Bounds on the magnetization curve of the spin-1 Heisenberg antiferromagnet on a partly bond-decorated rutile net, J = (1, 1, 1)

Spins 1 sit on the infinite rutile net with an extra site on each bond of one kind. Its 3D cell has ten sites (A1, A2, B1 to B4, C1 to C4), and C2(−1,1,0) is C2 shifted by (−1,1,0) cells. Each cell's 16 bonds form three symmetry classes:
class 1, J₁ = 1: A1–C3, A1–C4, A2–C1, A2–C2 (making three-site paths)
class 2, J₂ = 1: B1–C1, B2–C2(−1,1,0), B3–C4(1,0,0), B4–C3(0,−1,0) (making dimers)
class 3, J₃ = 1: A1–B1, A1–B1(0,0,−1), A1–B2, A1–B2(0,0,−1), A2–B3, A2–B3(0,0,1), A2–B4, A2–B4(0,0,1) (original bonds, making one-dimensional strands)
H = Σ J Sᵢ·Sⱼ − h Σ Sᶻᵢ counts each bond once, with ħ = 1. Bound the ground-state energy per site e at every h ≥ 0, and the field h* at which all spins become polarized.

Decimal bounds and ranges are rounded outwards (lower ends down, upper ends up). Gaps come from the rounded bounds.

Let c₁, c₂, c₃ be the mean of ⟨S·S⟩ over each class, and m that of ⟨Sᶻ⟩, which by site letter is m = (1/5)m(A) + (2/5)m(B) + (2/5)m(C). Then e = (2/5)c₁ + (2/5)c₂ + (4/5)c₃ − hm. A piece with total spin T has Tᶻ ≤ T, so any rising line under its levels, plotted against T, is an operator inequality in Tᶻ. Averaged over the piece's symmetry copies, it holds for these means in any state. S₁, S₂, … are a piece's spins as listed, and a sum of spins shares its letter with its quantum number.

The bond A1–C3 has levels −2, −1, 1 at T = 0, 1, 2, so c₁ ≥ max[−2, m(A) + m(C) − 2, 2m(A) + 2m(C) − 3].
The bond B1–C1 likewise gives c₂ ≥ max[−2, m(B) + m(C) − 2, 2m(B) + 2m(C) − 3].
The bond A1–B1 likewise gives c₃ ≥ max[−2, m(A) + m(B) − 2, 2m(A) + 2m(B) − 3].
(a) On the four-arm star {A1, B1, B2, C3, C4}, K = S₂+S₃+S₄+S₅ and T = S₁+K give S₁·K = (1/2)T(T+1) − (1/2)K(K+1) − 1. Its lowest level for each T is −2, −3, −4, −5, −1, 4 at T = 0, 1, 2, 3, 4, 5, and Tᶻ averages to m(A) + 2m(B) + 2m(C). So
  2c₁ + 2c₃ ≥ max[−5, 4m(A) + 8m(B) + 8m(C) − 17, 5m(A) + 10m(B) + 10m(C) − 21].
(b) On the square {A1, A1(0,0,1), B1, B2} (opposite corners first), K = S₁+S₂, L = S₃+S₄ and T = K+L give K·L = (1/2)T(T+1) − (1/2)L(L+1) − (1/2)K(K+1). Its lowest level for each T is −6, −5, −3, 0, 4 at T = 0, 1, 2, 3, 4, and Tᶻ averages to 2m(A) + 2m(B). So
  4c₃ ≥ max[−6, 2m(A) + 2m(B) − 6, 4m(A) + 4m(B) − 7, 6m(A) + 6m(B) − 9, 8m(A) + 8m(B) − 12].
(c) On the six-arm star {A1, B1, B2, C3, C4, B1(0,0,−1), B2(0,0,−1)}, K = S₂+…+S₇ and T = S₁+K give S₁·K = (1/2)T(T+1) − (1/2)K(K+1) − 1. Its lowest level for each T is −2, −3, −4, −5, −6, −7, −1, 6 at T = 0, 1, 2, 3, 4, 5, 6, 7, and Tᶻ averages to m(A) + 4m(B) + 2m(C). So
  2c₁ + 4c₃ ≥ max[−7, 6m(A) + 24m(B) + 12m(C) − 37, 7m(A) + 28m(B) + 14m(C) − 43].
(d) On the two-arm star {A1, C3, C4}, K = S₂+S₃ and T = S₁+K give S₁·K = (1/2)T(T+1) − (1/2)K(K+1) − 1. Its lowest level for each T is −2, −3, −1, 2 at T = 0, 1, 2, 3, and Tᶻ averages to m(A) + 2m(C). So
  2c₁ ≥ max[−3, 2m(A) + 4m(C) − 5, 3m(A) + 6m(C) − 7].

Minimizing e under these, with c₁ ≤ 1, c₂ ≤ 1, c₃ ≤ 1, |m(A)| ≤ 1, |m(B)| ≤ 1 and |m(C)| ≤ 1, gives a broken line:
h | optimal c₁, c₂, c₃ | optimal m(A), m(B), m(C) | e ≥
0 to 4/3 | −1, −2, −5/4 | 3/4, −1/4, 1/4 | −11/5 − (3/20)h
4/3 to 3/2 | −1, −3/2, −5/4 | 1/2, 0, 1/2 | −2 − (3/10)h
3/2 to 3 | −1, −1, −5/4 | 1/6, 1/3, 2/3 | −9/5 − (13/30)h
3 to 5 | −1, 7/16, −5/4 | −5/16, 13/16, 29/32 | −49/40 − (5/8)h
5 to 6 | −3/4, 1/2, −5/4 | −1/4, 3/4, 1 | −11/10 − (13/20)h
6 to 25/4 | −1/2, 1/2, −1 | 0, 3/4, 1 | −4/5 − (7/10)h
25/4 to 65/9 | −5/28, 4/7, −3/4 | 3/14, 11/14, 1 | −31/70 − (53/70)h
65/9 to 73/9 | 0, 2/3, −1/2 | 1/3, 5/6, 1 | −2/15 − (4/5)h
73/9 to 9 | 7/16, 3/4, 0 | 5/8, 7/8, 1 | 19/40 − (7/8)h
above 9 | 1, 1, 1 | 1, 1, 1 | 8/5 − h
As e is concave in h, and its slope is at least −1, only the corners need proof, each by a positive combination of the inequalities. For example:
  h = 0: e = (2/5)c₂ + (2/5)(c₁ + 2c₃) ≥ −4/5 − 7/5 = −11/5
  h = 6: e = (4/15)(−m(C)) + (2/5)(c₂ − 2m(B) − 2m(C)) + (4/15)(c₁ + c₃ − 2m(A) − 4m(B) − 4m(C)) + (8/15)(c₃ − m(A) − m(B)) + (2/15)(c₁ − m(A) − 2m(C)) ≥ −4/15 − 6/5 − 34/15 − 14/15 − 1/3 = −5
  h = 9: e = (4/5)(−m(C)) + (2/5)(c₂ − 2m(B) − 2m(C)) + (2/5)(c₃ − 2m(A) − 2m(B)) + (1/5)(2c₁ + 2c₃ − 5m(A) − 10m(B) − 10m(C)) ≥ −4/5 − 6/5 − 6/5 − 21/5 = −37/5

Trial states give upper bounds. In the cone state the spins have azimuth 0° at A1, 180° at A2, 180° at B1, 180° at B2, 0° at B3, 0° at B4, 0° at C1, 0° at C2, 180° at C3, 180° at C4 in every cell, and one polar angle θ. So e ≤ −(8/5) sin²θ + (8/5) cos²θ − h cos θ, which is least at cos θ = (5/32)h, up to 1.
State 1 has A1 and A2 down and the rest up: c₁ = −1, c₂ = 1, c₃ = −1 and m = 3/5, so e ≤ −4/5 − (3/5)h.
State 2 has all spins up: c₁ = 1, c₂ = 1, c₃ = 1 and m = 1, so e ≤ 8/5 − h.

The pieces are added one at a time below. Gaps are relative to 1.600, the size of the trial energy at h = 0. The last column is what the inequalities allow once e is at most the trial energy, before that is rounded.
h | e ≥ from bonds | with (a) | with (b) | with (c) | with (d) | e ≤ | gap | m over its saturated value
0 | −3.200 | −2.600 | −2.400 | −2.200 | −2.200 | −1.600 (cone) | 38% | ≤ 0.50
2 | −3.400 | −3.000 | −2.800 | −2.700 | −2.667 | −2.000 (state 1) | 42% | ≤ 0.75
4 | −4.400 | −4.000 | −3.840 | −3.823 | −3.725 | −3.200 (state 1) | 33% | 0.30 to 0.84
6 | −5.600 | −5.200 | −5.067 | −5.067 | −5.000 | −4.412 (cone) | 37% | 0.43 to 1.00
8 | −7.200 | −6.600 | −6.546 | −6.546 | −6.534 | −6.400 (state 2) | 8.4% | 0.70 to 1.00

Above h = 9 the lower bound equals the polarized state's energy, so h* ≤ 9. The cone is lower than that state up to h = 32/5. Small tilts εu, with u = 5, −5, −2, −2, 2, 2, 1, 1, −1, −1 on A1, A2, B1, B2, B3, B4, C1, C2, C3, C4, do better. As Σ(uᵢ − uⱼ)² is 144, 36 and 392 by class, they change a cell's energy by ε²/2 times hΣSᵢuᵢ² − ΣJSᵢSⱼ(uᵢ − uⱼ)² = 70h − 572, which is negative for h < 286/35. So 8.171 ≤ h* ≤ 9.000.